Order of two Bloch levels at k = (0, 1) in a centred rectangular lattice with plane group c2mm

A particle in the infinite continuum has H = −∇² + V, with

V = −0.5 C₁ + 0.1 C₂
C₁ = cos x cos y
C₂ = cos 2x

The coordinates are the phases bᵢ·r of the conventional cell's reciprocal basis, so ∇² = ∂x² + 0.75∂y², with energies in units of ħ²b₁²/2m. Reciprocal vectors G = (h, j) have integer entries with h + j even, and |G|² = h² + 0.75j².

At Bloch vector k = (0, 1), sector A is even under (x, y) → (−x, y), and odd under (x, −y). Sector B is even under (−x, −y) and (x, −y). Bound their lowest levels, E_A and E_B, and Δ = E_B − E_A.

Bounds are rounded outwards (lower ones down, upper ones up). Percentages, and bounds on Δ for this V, come from the printed numbers.

Term by term V ≥ −(0.5×1 + 0.1×1) = −0.6, and subdividing the cell proves V ≥ v = −0.401.

Sector A has symmetrized waves of kinetic energy 0.75, 4, 4.75, …, of which six are needed.

function | kinetic energy t | mean square
f₁ = sin y | 0.75 | 1/2
f₂ = cos x sin 2y | 4 | 1/4
f₃ = cos 2x sin y | 4.75 | 1/4
f₄ = sin 3y | 6.75 | 1/2
f₅ = cos 2x sin 3y | 10.75 | 1/4
f₆ = cos 3x sin 2y | 12 | 1/4

C₁f₁ = (1/2) f₂
C₂f₁ = f₃
Vf₁ = −0.25 f₂ + 0.1 f₃
C₁f₂ = (1/4) f₁ + (1/4) f₃ + (1/4) f₄ + (1/4) f₅
C₂f₂ = (1/2) f₂ + (1/2) f₆
Vf₂ = −0.125 f₁ + 0.05 f₂ − 0.125 f₃ − 0.125 f₄ − 0.125 f₅ + 0.05 f₆

So f₁ has energy θ = 0.75, and squared couplings (after normalization) w₂ = 0.25²/2 = 0.03125 and w₃ = 0.1²/2 = 0.005. Orthogonal to f₁ and f₂, H ≥ t + v ≥ 4.75 − 0.401 = 4.349. So E = 0.7393 is a lower bound if the Schur complement of H − E on f₁ and f₂ is nonnegative. Each other function lowers that by at most the product of its couplings over t + v − E, which leaves 1/2 × [[a, b], [b, c]], with
a = 0.0107 − 0.005/3.6097 ≥ 0.00931
c = 1.65535 − 0.0078125/3.6097 − 0.015625/5.6097 − 0.0078125/9.6097 − 0.00125/10.8597 ≥ 1.64947
|b| = |−0.125 + 0.00625/3.6097| ≤ 0.12327
As a > 0 and ac ≥ b², E_A ≥ 0.7393. From above, f₁ + u f₂ has energy (0.75 − 0.25 u + 2.025 u²)/(1 + 0.5 u²), and u = 0.076 gives E_A ≤ 0.7406.

Sector B starts at t = 0.75, 1, 4, …, of which five are needed.

function | t | mean square
g₁ = cos y | 0.75 | 1/2
g₂ = cos x | 1 | 1/2
g₃ = cos x cos 2y | 4 | 1/4
g₄ = cos 2x cos y | 4.75 | 1/4
g₅ = cos 3x | 9 | 1/2

C₁g₁ = (1/2) g₂ + (1/2) g₃
C₂g₁ = g₄
Vg₁ = −0.25 g₂ − 0.25 g₃ + 0.1 g₄
C₁g₂ = (1/2) g₁ + (1/2) g₄
C₂g₂ = (1/2) g₂ + (1/2) g₅
Vg₂ = −0.25 g₁ + 0.05 g₂ − 0.25 g₄ + 0.05 g₅

Here θ = 0.75, and w₂ = 0.25² = 0.0625, w₃ = 0.25²/2 = 0.03125 and w₄ = 0.1²/2 = 0.005. Keeping g₁ and g₂, with E = 0.6 below 4 − 0.401:
a = 0.15 − 0.03125/2.999 − 0.005/3.749 ≥ 0.1382
c = 0.45 − 0.03125/3.749 − 0.0025/7.999 ≥ 0.4413
|b| = |−0.25 + 0.0125/3.749| ≤ 0.2467
As a > 0 and ac ≥ b², E_B ≥ 0.6. From above, g₁ + u g₂ has energy (0.75 − 0.5 u + 1.05 u²)/(1 + u²), and u = 0.57 gives E_B ≤ 0.609.

So far −0.1406 ≤ Δ ≤ −0.1303, which already puts B lower. Now let P project on a sector's n functions of least kinetic energy, listed above or not. Ritz's upper bound ignores the rest. Schur's lower bound keeps the couplings to them, but lowers V to −0.401 among them. Aronszajn's lowers W = V + 0.401 ≥ 0 to WP(PWP)⁻¹PW, and also bounds the second level, which Temple's inequality needs.

sector | n | Ritz (upper) | Schur | Aronszajn | Temple | (upper − best lower)/splitting | time
A | 1 | 0.750 | 0.737 | 0.738 | 0.737 | 8.7% | 3 ms
A | 3 | 0.739537 | 0.739514 | 0.739514 | 0.739490 | 0.017% | 3 ms
A | 7 | 0.73951603 | 0.73951598 | 0.73951598 | 0.73951585 | 3.6×10⁻⁵% | 3 ms
B | 1 | 0.75 | 0.40 | 0.50 | 0.33 | 181% | 3 ms
B | 3 | 0.60157 | 0.60123 | 0.60124 | 0.59881 | 0.24% | 3 ms
B | 7 | 0.60126883 | 0.60126862 | 0.60126862 | 0.60126454 | 0.00015% | 3 ms

Hence −0.13824741 ≤ Δ ≤ −0.13824715, and B is lower. Among all the levels at this k (uncertified), E_A is band 2 and E_B is band 1.

First-order perturbation theory gives Δ = 0, missing the splitting. Second order gives 0.75 − 0.03125/3.25 − 0.005/4 ≈ 0.73913 for A, which is provably too low, by about 0.28% of |Δ|. For B it gives 0.75 − 0.0625/0.25 − 0.03125/3.25 − 0.005/4 ≈ 0.48913, which is provably too low, by about 81% of |Δ|.

By Hellmann–Feynman, ⟨C⟩ is a level's slope in that term's amplitude. Every term has mean 0 in f₁ and g₁. The means in the converged states are uncertified, and the last column is proved.

term | mean in state A | in state B | Δ without the term
C₁ | 0.04 | 0.46 | [−0.000001, 0.000001]
C₂ | −0.02 | 0.13 | [−0.154, −0.153]